Two qubits with Heisenberg exchange, and one mode with transverse coupling

With Pauli matrices X, Y, Z and an untruncated oscillator a, in units of a's quantum,
H = 0.25(Z₁ + Z₂) + X₁X₂ + Y₁Y₂ + Z₁Z₂ + a†a + (0.8X₁ + 0.4X₂)(a + a†).
Bound the ground energy E from below, by sums of squares and by constraints on the ground state's moments.

Bounds are rounded outwards (lower ones down, upper ones up). Gaps and percentages come from the printed numbers.

H is real and commutes with Z₁Z₂(−1)^(a†a). A Ritz state with up to 6 quanta gives E ≤ −3.03326795, which is S ≈ 0.0333 below the uncoupled level at −3.000. Dropping the square A†A with A = 0.8X₁ + 0.4X₂ + a leaves −0.8 + 0.25(Z₁ + Z₂) + 0.36X₁X₂ + Y₁Y₂ + Z₁Z₂, so E ≥ −3.1600, a gap of 3.8 S.

Any other squares A†A may be dropped too, if what remains acts on the qubits alone. Letting A combine a, a† and qubit operators of the same symmetry gives −3.03361, closing 99.7% of that gap. No single further pair of terms, a Pauli operator times a lowering and a raising operator, gains much.

Pruned and rounded, such a certificate is H = R + Σ Qᵢⱼvᵢ†vⱼ, with Q positive semidefinite and given by its lower triangle:
v = (X₁, X₂, iY₁Z₂, iZ₁Y₂, a, a†),
Q = [1.23; 0.206, 0.183; −0.092, 0.001, 0.009; 0.876, −0.011, −0.083, 0.792; 0.655, 0.413, −0.015, 0.143, 0.973; 0.145, −0.013, −0.015, 0.143, 0, 0.027].
Expanding reproduces H's terms with oscillators, here up to adjoints:
X₁a: 0.655 + 0.145 = 0.8
X₂a: 0.413 − 0.013 = 0.4
a†a: 0.973 + 0.027 = 1
iY₁Z₂a: 0.015 − 0.015 = 0
iZ₁Y₂a: −0.143 + 0.143 = 0
What remains is R = −2.241 + 0.25(Z₁ + Z₂) + 0.754(X₁X₂ − Y₁Y₂) + 0.794Z₁Z₂, whose lowest eigenvalue gives E ≥ −3.036. This short version closes 98% of the first gap.

Allowing every A that is linear in the oscillator is the same as minimizing ⟨H⟩ over moments of degree 2 with all ⟨A†A⟩ ≥ 0, and gives −3.03326812. An eigenstate also has ⟨[H, O]⟩ = 0.
A ground state has ⟨O†[H, O]⟩ ≥ 0 as well, since O cannot lower its energy. One case limits the fourth moment:
O = a²: ⟨1.6X₁a†²a + 0.8X₂a†²a + 2a†²a²⟩ ≤ 0.

In the table O runs over the products whose commutator fits the degree, and ⟨Oᵢ†[H, Oⱼ]⟩ is a positive matrix.
constraints | moments | lower bound | gap/S | time
degree 2: squares | 27 | −3.03326812 | 5.1e-6 | 20 ms
and [H, O] | 27 | −3.03326802 | 2.1e-6 | 20 ms
and O†[H, O] | 27 | −3.03326801 | 1.8e-6 | 50 ms
degree 4: squares alone | 65 | −3.03326812 | 5.1e-6 | 30 ms
and O†[H, O] for O = a² | 65 | −3.03326798 | 9.0e-7 | 40 ms
and [H, O] | 65 | −3.03326797* | 6.0e-7 | 50 ms
and O†[H, O] | 65 | −3.03326797* | 6.0e-7 | 90 ms
*Proved, but the solver was too inaccurate to tell whether these constraints give more.
Squares of degree 4 alone gain nothing, as their quartic terms cannot cancel. The solver's residuals are bounded with the ground state's ‖aᵏψ‖ ≤ 1.2ᵏ, which follows from taking those powers for O. Maximizing ⟨H⟩ under the last row's constraints gives E ≤ −3.0332679 with no trial state.

With ⟨H⟩ held below the Ritz bound, the sixth row encloses these moments of the equal mixture of ground states:
moment | first row's optimum (uncertified) | proved
⟨Z₁⟩ | 0.004 | [0.0044, 0.0045]
⟨Z₂⟩ | −0.008 | [−0.0078, −0.0077]
⟨X₁X₂⟩ | −1.000 | [−0.9998, −0.9997]
⟨Y₁Y₂⟩ | −0.986 | [−0.9863, −0.9862]
⟨Z₁Z₂⟩ | −0.986 | [−0.9861, −0.9860]
⟨X₁a⟩ | −0.086 | [−0.0856, −0.0855]
⟨X₂a⟩ | 0.085 | [0.0853, 0.0854]
⟨a²⟩ | 0.034 | [0.0342, 0.0343]
⟨a†a⟩ | 0.008 | [0.0081, 0.0082]